Choosing moments to bound the energy of a C₁₁H₁₁ cation with one square in the Pariser–Parr–Pople model

The neutral parent is C₁₁H₁₁, with the SMILES [CH2]C1=CC(=C)C1=CC=CC=C. Its 11 carbons, numbered in that order, have one π orbital each, and the 11 bonds are 1–2–3–4–5, 6–7–8–9–10–11, 2–6 and 4–6. The Hamiltonian is H = −t Σ hᵢⱼ + U Σ nᵢ↑nᵢ↓ + Σ Vᵢⱼ(nᵢ − 1)(nⱼ − 1), where hᵢⱼ = Σσ (c†ᵢσ cⱼσ + h.c.) hops along a bond. Here t = 2.4 eV and U = 11.26 eV. The geometry is idealized as flat, with bonds of 1.4 Å, regular rings, radial bonds from the rings and 120° angles in the chains; 2–6–7–8, 6–7–8–9, 7–8–9–10 and 8–9–10–11 are trans. The last sum has each pair of atoms once. At r Å apart, Vᵢⱼ is Ohno's form U/√(1 + (Ur/14.4)²) rounded to 0.01 eV, which at the shortest distances gives 7.59 eV at 1.40 Å, 6.11 eV at 1.98 Å and 5.25 eV at 2.425 Å.

E₀ is the lowest energy of this finite lattice model with 10 π electrons. Which of 10 families of constraints raise a lower bound on it most cheaply?

Bounds are rounded outwards (lower ones down, upper ones up). Unless stated otherwise, gaps and percentages come from the printed numbers.

The Hückel levels are ±5.682, ±4.157, ±2.687, ±2.400, ±0.906 and 0 eV, so 10 free electrons close a shell below a gap of 0.906 eV, at a total of −31.66 eV. With the interaction, the best determinant found, with Sᶻ = 1, gives E₀ ≤ −23.183 eV, and a Lanczos vector of spin 0 over 213,444 determinants gives E₀ ≤ −24.698 eV. Their difference, 1.515 eV, serves as the correlation energy.

A ground state makes the matrix ⟨A†B⟩ positive semidefinite for A, B in any list of operators, and has ⟨A†(Σnᵢ − 10)⟩ = 0, so the least ⟨H⟩ under these conditions is a lower bound. The first list has 1, cᵢσ, nᵢ, nᵢ↑nᵢ↓, cᵢ↑cᵢ↓, the spins Sᵢ and their adjoints. Averaging over spin rotations leaves 407 unknown moments, and the bound is −33.012 eV. No state has the optimal moments found. They make atom 6 empty, single and double with probabilities p₀ = 0.031, p₁ = 0.969 and p₂ = 0.000, for which Cauchy–Schwarz limits √(⟨h₂₆⟩² + ⟨h₄₆⟩² + ⟨h₆₇⟩²) to √(8p₁)(√p₀ + √p₂) = 0.49, yet they have √(0.707² + 0.706² + 1.434²) = 1.75.

At atom 2 the equations of motion are
  [c₂↑, H] = −2.4c₁↑ − 2.4c₃↑ − 2.4c₆↑ + 11.26n₂↓c₂↑ + φc₂↑,
  [n₂↓c₂↑, H] = 11.26n₂↓c₂↑ + φn₂↓c₂↑ − 2.4(n₂↓c₁↑ − S⁻₂c₁↓ + c†₁↓c₂↑c₂↓) − 2.4(n₂↓c₃↑ − S⁻₂c₃↓ + c†₃↓c₂↑c₂↓) − 2.4(n₂↓c₆↑ − S⁻₂c₆↓ + c†₆↓c₂↑c₂↓),
where φ = 7.59(n₁ − 1) + 7.59(n₃ − 1) + 7.59(n₆ − 1) + 6.11(n₄ − 1) + … is the potential of the other atoms.
They suggest some of these 10 candidates, each taken together with adjoints, spin-rotated images and i ↔ j:
- Hubbard operators: nᵢ↓cᵢ↑ on the 11 atoms
- hops: Σσ c†ᵢσ cⱼσ on the 11 bonds
- triplet pairs: cᵢ↑cⱼ↑ on the 11 bonds
- spin-dressed electrons: Sᶻᵢcⱼ↑ + S⁻ᵢcⱼ↓ on the 11 bonds
- charge-dressed electrons: nᵢcⱼ↑ on the 11 bonds
- exchange operators: Sᵢ·Sⱼ on the 11 bonds
- distant charge dressings: nᵢcₖ↑ on the 12 pairs i, k two bonds apart
- distant hops: c†ᵢσ cₖσ′ on the 12 pairs i, k two bonds apart
- three-site density matrices: ρ ⪰ 0 on the 14 connected triples
- stationarity conditions: ⟨[H, A†B]⟩ = 0, true of any eigenstate, for A and B of the form cᵢ↑ or nᵢ↓cᵢ↑

Each round tries every candidate left. The table gives the share of the remaining gap that it closes, and in brackets the moments that it adds. Of those that close at least 2% and a third of the round's largest share, the best per added moment is kept. A row ends when its family is kept. We stop after five rounds. Figures for sets whose bounds aren't printed use unrounded values.

candidate | round 1 | round 2 | round 3 | round 4 | round 5
Hubbard operators | 43% (165)
hops | 32% (330) | 20% (308)
triplet pairs | 0% (55) | 0% (55) | 2% (55) | 1% (41) | <0.1% (41)
spin-dressed electrons | 0% (437) | 14% (602) | 32% (602) | 35% (448)
charge-dressed electrons | 25% (435) | 37% (600) | 29% (572) | 17% (446) | 20% (770)
exchange operators | 0% (253) | 0% (253) | 5% (391) | 5% (265) | 1% (265)
distant charge dressings | 1% (490) | 22% (652) | 17% (601) | 7% (573) | 5% (954)
distant hops | 1% (574) | 1% (550) | 22% (785) | 6% (701) | 8% (678)
three-site density matrices | 53% (1021) | 36% (952) | 49% (868)
stationarity conditions | 0% (220) | 0% (220) | 0.1% (209) | 1% (209) | 0.2% (209)

round | added | moments | largest block | seconds for the kept set | E₀ ≥ | gap/correlation energy
1 | Hubbard operators | 572 | 22 | 0.3 | −29.457 | 314%
2 | hops | 880 | 44 | 1.3 | −28.490 | 250%
3 | three-site density matrices | 1748 | 44 | 6.5 | −26.650 | 129%
4 | spin-dressed electrons | 2196 | 44 | 10 | −25.973 | 84%
5 | charge-dressed electrons | 2966 | 66 | 23 | −25.719 | 67%

The distant charge dressings work together with the Hubbard operators: they raise the bound by 0.069 eV in round 1, but by 1.049 eV in round 2. Once the three-site density matrices are in, the gain from distant hops falls from 0.833 eV to 0.124 eV. Leaving one family out of the final set multiplies its gap by 1.22 (Hubbard operators), 1.85 (hops), 1.67 (three-site density matrices), 1.59 (spin-dressed electrons) and 1.25 (charge-dressed electrons).

Here are some uncertified moments of the optima found, beside the trial state's. Some spin correlations are left out.

moment | round 1 | round 2 | round 5 | trial state
⟨n₁⟩ | 0.810 | 0.816 | 0.789 | 0.696
⟨n₂⟩ | 0.996 | 0.987 | 0.983 | 1.004
⟨n₃⟩ | 0.850 | 0.857 | 0.862 | 0.743
⟨n₄⟩ | 0.993 | 0.987 | 0.985 | 1.002
⟨n₅⟩ | 0.835 | 0.839 | 0.803 | 0.698
⟨n₁↑n₁↓⟩ | 0.040 | 0.043 | 0.054 | 0.050
⟨n₂↑n₂↓⟩ | 0.232 | 0.218 | 0.208 | 0.223
⟨n₃↑n₃↓⟩ | 0.059 | 0.058 | 0.096 | 0.080
⟨n₄↑n₄↓⟩ | 0.229 | 0.218 | 0.207 | 0.222
⟨n₅↑n₅↓⟩ | 0.043 | 0.047 | 0.058 | 0.050
⟨h₁₂⟩ | 1.423 | 1.414 | 1.373 | 1.461
⟨h₂₃⟩ | 0.978 | 0.973 | 0.951 | 0.937
⟨h₂₆⟩ | 0.745 | 0.762 | 0.761 | 0.650
⟨h₃₄⟩ | 0.982 | 0.969 | 0.955 | 0.936
⟨h₄₅⟩ | 1.411 | 1.415 | 1.379 | 1.460
⟨S₁·S₂⟩ | – | – | −0.267 | −0.278
⟨S₂·S₃⟩ | – | – | −0.108 | −0.085
⟨S₂·S₆⟩ | – | – | −0.079 | −0.053
⟨S₃·S₄⟩ | – | – | −0.109 | −0.084

The mean occupations per one-electron orbital, each rounded on its own, are:

level | round 1 | round 2 | round 5 | trial state
−5.682 | 1.995 | 1.994 | 1.978 | 1.970
−4.157 | 1.985 | 1.986 | 1.966 | 1.963
−2.687 | 1.945 | 1.949 | 1.907 | 1.911
−2.400 | 1.920 | 1.924 | 1.890 | 1.900
−0.906 | 1.427 | 1.404 | 1.479 | 1.776
0.000 | 0.617 | 0.616 | 0.518 | 0.134
0.906 | 0.090 | 0.099 | 0.147 | 0.202
2.400 | 0.005 | 0.009 | 0.036 | 0.044
2.687 | 0.012 | 0.015 | 0.042 | 0.058
4.157 | 0.003 | 0.004 | 0.025 | 0.029
5.682 | 0.001 | 0.001 | 0.011 | 0.012

With the multipliers checked in interval arithmetic, the families kept give −25.719 ≤ E₀ ≤ −24.698 eV. For the plain Hubbard model on the same graph, in units of t, here is the bracket with the first list and Hubbard operators, and the share of it that one more family closes.

model | Hubbard, U = 1t | Hubbard, U = 2t | Hubbard, U = 4t
E₀ ≤ | −11.085 | −9.410 | −7.141
E₀ ≥ | −11.353 | −10.116 | −8.502
hops | 0% | 0% | 0%
triplet pairs | 0% | 0% | 0%
spin-dressed electrons | 57% | 51% | 47%
charge-dressed electrons | 18% | 13% | 13%
exchange operators | 0% | 0% | 0%
distant charge dressings | 17% | 11% | 8%
distant hops | 0% | 0% | 0%
three-site density matrices | 26% | 29% | 37%
stationarity conditions | 0.3% | 0.2% | 0.3%